Free energy of the Ashkin–Teller model on the kagome lattice

The infinite kagome lattice has sites A, B and C in each cell (x,y). The bonds are A–B, A–B(−1,0), A–C, A–C(0,−1), B–C, B–C(1,−1) and their translates, where a bare letter means cell 0. Each site has an arrow at 0, 1, 2 or 3 right angles. δᵢⱼ is 1 for parallel arrows, oᵢⱼ is 1 for opposite ones, and both are otherwise 0. The Boltzmann weight has a factor (5/6)^δᵢⱼ · 2^oᵢⱼ for each bond. Z sums these weights on a box of N sites with free boundaries. Bound p = lim (ln Z)/N, which is −βf per site.

Bounds are rounded outwards (lower ones down, upper ones up). Gaps and percentages come from the printed numbers.

The best product state found is uniform. By Gibbs–Bogoliubov, p is at least any state's entropy plus its mean log weight, here ln 4 + (1/2) ln(5/6) + (1/2) ln 2, so p ≥ 1.6417.

Order the sites by y, then x, then letter, and write the weight as a product of one factor W per site, which depends on that site and on a few earlier ones, its shield. Summing over the last site turns its W into a number R(shield), and so on backwards, so each site multiplies Z by between min R and max R. Moving a positive factor from some sites in one W to their translates in another leaves p unchanged, and can make R more even. Each site is numbered 0, and its shield 1, 2, … is the first k of its list.
A: B(−1,0), C(0,−1), C(1,−1), C(−1,0), C(2,−1), C(−2,0)
B: A, C(1,−1), C(2,−1), C(−1,0), C(3,−1), C(−2,0)
C: B, A, C(−1,0), C(2,−1), C(−2,0), C(1,−1)
Shield states are listed up to rotations and reflections of all the spins together.

With nothing moved, only the sites that interact with site 0 matter.
A: W = (5/6)^(δ₀₁ + δ₀₂) · 2^(o₀₁ + o₀₂), so R(00) = 25/36 + 2 + 4 = 241/36, R(01) = 2×5/6 + 2×2 = 17/3, R(02) = 2×5/3 + 2 = 16/3.
B: W = (5/6)^(δ₀₁ + δ₀₂) · 2^(o₀₁ + o₀₂), so R(00) = 25/36 + 2 + 4 = 241/36, R(01) = 2×5/6 + 2×2 = 17/3, R(02) = 2×5/3 + 2 = 16/3.
C: W = (5/6)^(δ₀₁ + δ₀₂) · 2^(o₀₁ + o₀₂), so R(00) = 25/36 + 2 + 4 = 241/36, R(01) = 2×5/6 + 2×2 = 17/3, R(02) = 2×5/3 + 2 = 16/3.
Hence 16/3 × 16/3 × 16/3 ≤ e^(3p) ≤ 241/36 × 241/36 × 241/36, and 1.673 ≤ p ≤ 1.902.

At k = 2, move factors from 1,2 of A to 0,2 of B and 1,2 of C to 0,1 of B.
A: W = (5/6)^(δ₀₁ + δ₀₂) · 2^(o₀₁ + o₀₂) · (11/13)^δ₁₂ · (16/15)^o₁₂, so R(00) = 275/468 + 2×11/13 + 44/13 = 2651/468, R(01) = 2×5/6 + 2×2 = 17/3, R(02) = 2×16/9 + 2×16/15 = 256/45.
B: W = (5/6)^(δ₀₁ + δ₀₂) · 2^(o₀₁ + o₀₂) · (13/11)^(δ₀₁ + δ₀₂) · (15/16)^(o₀₁ + o₀₂), so R(00) = 0.970 + 2 + 3.516 = 6.486, R(01) = 2×0.985 + 2×1.875 = 5.720, R(02) = 2×1.8466 + 2 ≈ 5.693.
C: W = (5/6)^(δ₀₁ + δ₀₂) · 2^(o₀₁ + o₀₂) · (11/13)^δ₁₂ · (16/15)^o₁₂, so R(00) = 275/468 + 2×11/13 + 44/13 = 2651/468, R(01) = 2×5/6 + 2×2 = 17/3, R(02) = 2×16/9 + 2×16/15 = 256/45.
Hence, rounding outwards, 2651/468 × 5.693 × 2651/468 ≤ e^(3p) ≤ 256/45 × 6.486 × 256/45, and 1.735 ≤ p ≤ 1.783.

At k = 3, move factors from 1,2 of A to 0,2 of B; 1,2 of B to 0,3 of A; 1,2 of C to 0,1 of B; 1,3 of A to 0,3 of B and 2,3 of A to 3,0 of C.
A: W = (5/6)^(δ₀₁ + δ₀₂) · 2^(o₀₁ + o₀₂) · (23/27)^δ₁₂ · (33/29)^δ₀₃ · (47/44)^o₁₂ · (36/37)^(o₁₃ + o₂₃), so R(000) = 0.673 + 2×0.852 + 3.407 = 5.784, R(001) = 0.592 + 0.969 + 3.407 + 0.852 = 5.820, R(002) = 0.56002 + 2×0.80643 + 3.67064 ≈ 5.844, R(010) = R(011) = 0.9483 + 0.8333 + 2×2.0000 ≈ 5.782, R(021) = 2×1.780 + 1.216 + 1.068 = 5.844, and otherwise R = 5.782.
B: W = (5/6)^(δ₀₁ + δ₀₂) · 2^(o₀₁ + o₀₂) · (27/23)^δ₀₂ · (29/33)^δ₁₂ · (46/39)^δ₀₁ · (44/47)^o₀₂ · (37/36)^o₀₃ · (14/15)^o₀₁, so R(000) = 0.8450 + 2×0.8788 + 3.1567 ≈ 5.759, R(001) = 5.698, R(002) = 5.697, R(010) = 5.752, R(011) = 5.752, R(012) = 5.727, R(013) = 5.727, R(020) = 5.717, R(021) = 1.840 + 1 + 1.826 + 1.028 = 5.694, R(022) = 5.718.
C: W = (5/6)^(δ₀₁ + δ₀₂) · 2^(o₀₁ + o₀₂) · (39/46)^δ₁₂ · (37/36)^o₀₃ · (15/14)^o₁₂, so R(000) = 0.5888 + 2×0.8478 + 3.4855 ≈ 5.770, R(001) = 5.699, R(002) = 5.692, R(010) = R(011) = 5.722, R(012) = R(013) = 0.8565 + 0.8333 + 2×2.0000 ≈ 5.690, R(020) = R(022) = 5.764, R(021) = 5.744.
Hence, rounding outwards, 5.781 × 5.694 × 5.689 ≤ e^(3p) ≤ 5.845 × 5.760 × 5.770, and 1.744 ≤ p ≤ 1.757.

Next, arbitrary moved factors are optimized for each side separately, the lower one by a local search. The upper bound is then the Markov entropy decomposition, which replaces the entropy per site by that of a site given its shield. Gaps are relative to Δ = p − 1.6417, the gain over uniformly random states, which is 0.108 at the midpoint of the best bounds.
k | shield states | p ≥ | p ≤ | gap/Δ | time
2 | 9 | 1.736 | 1.781 | 42% | 0.06 s
3 | 30 | 1.7478 | 1.7513 | 3.2% | 0.07 s
4 | 108 | 1.7485 | 1.7506 | 1.9% | 0.1 s
5 | 408 | 1.74911 | 1.74955 | 0.41% | 0.2 s
6 | 1,584 | 1.749266 | 1.749355 | 0.082% | 2 s

Adding C(1,−1) for A, C(2,−1) for B and C(−1,0) for C at k = 3 divides the gap by 13, while adding C(−1,0) for A, C(−1,0) for B and C(2,−1) for C at k = 4 removes 40% of it. The Bethe approximation, 1.7648, lies 14% of Δ above the best upper bound. At k = 5, the upper bound is 1.902 with nothing moved, no better with one-site factors, 1.75040 with pairs and 1.74955 with triples, as with all factors.

The local distribution that attains the k = 6 upper bound has, uncertified, ⟨δᵢⱼ⟩ = 0.202 and ⟨oᵢⱼ⟩ = 0.387, against 0.250 and 0.250 in the product state. With the weight 2^(oᵢⱼ) changed to w^(oᵢⱼ), the bounds on p are these.
w | product state ≥ | k = 5 ≥ | k = 5 ≤
5/4 | 1.406 | 1.426115 | 1.426126
3/2 | 1.497 | 1.541781 | 1.541846
5/3 | 1.550 | 1.61419 | 1.61435
2 | 1.641 | 1.74911 | 1.74955
5/2 | 1.753 | 1.9303 | 1.9318
3 | 1.844 | 2.0905 | 2.0944
5 | 2.311 | 2.595 | 2.618